Ground state of 11 particles with the Yukawa repulsion exp(−0.5r)/r in a 3D harmonic trap

11 identical classical particles move in 3 dimensions, each with the energy U = ρ²/2 at distance ρ from the centre. Each of the 55 pairs adds v = exp(−0.5r)/r, with r the straight-line distance. Enclose the lowest energy E₀ over all configurations.

Bounds are rounded outwards (lower ones down, upper ones up). Gaps come from the printed bounds.

The tangent in r² at r = 2.01 gives v ≥ 0.36467 − 0.045189r² (rounded outwards). As Σ_pairs r² ≤ 11 Σρ², each particle is left with U − 0.497079ρ² ≥ 0, and E₀ ≥ 20.05.

The best of 600 numerical descents (point group C2v), with its particles grouped by ρ, and with distances and energies from the unrounded positions:
particles | ρ | nearest r | ΣU | Σv within
11 | 1.38 to 1.43 | 1.38 to 1.48 | 10.8713 | 11.4539
The total, verified and rounded up, gives E₀ ≤ 22.326.

Let K(x, x′) = Σ_m K_m(ρ, ρ′) P_m(cos γ), with Legendre polynomials of the angle γ at the centre. If each K_m is a positive semidefinite form in a few functions of ρ, then Σ_ij K, with i = j included, is a sum of squares. Subtracting it and sharing the one-body terms among the pairs gives E₀ ≥ 55 min [v − 2K(x, x′) + W(x) + W(x′)] with W = [U − K(x, x)]/10. With functions adapted to the trial configuration above, a semidefinite program picks K at sampled positions, and the minimum is then bounded rigorously on small cells, and far out by the growth of U. Its dual, the relaxed optimum, is a pair distribution that no configuration need have. The table gives its (uncertified) particle count and mean ρ. Gaps are relative to 11a|v′(a)| = 6.69, with a = 1.39 the median nearest distance.
functions for m = 0, 1, … | relaxed optimum | lower bound | gap | seconds
3 1 1 | 11 at 1.33 | 21.18 | 17% | 4.5
3 2 1 1 | 11 at 1.38 | 22.080 | 3.7% | 4.7
4 2 2 1 1 1 | 11 at 1.4 | 22.226 | 1.5% | 5.0
5 3 3 2 2 1 1 | 11 at 1.4 | 22.254 | 1.1% | 5.2
5 4 3 3 2 2 2 1 1 0 1 | 11 at 1.4 | 22.260 | 0.99% | 6.0

A harmonic costs nothing on a thin shell where its own sum vanishes. On the trial's largest row, the unrounded angles give Σ_ij P_m(cos γ) = 0.0001, 0.06, 0.23, 1.34, 14.25, 35.82, 3.46, 2.48, 8.09, 13.18 for m = 1 to 10. Of the best kernel's gap of 0.066 (with shares from unrounded values), 46% is the trial's Σ_ij K, led by m = 4 (18%), m = 3 (13%), m = 2 (8%) and m = 7 (5%). Passing from sampled positions to whole cells loses 2%, and the rest is pairs above the minimum.

In all, 22.260 ≤ E₀ ≤ 22.326, a gap of 0.99% against the tangent's 34%.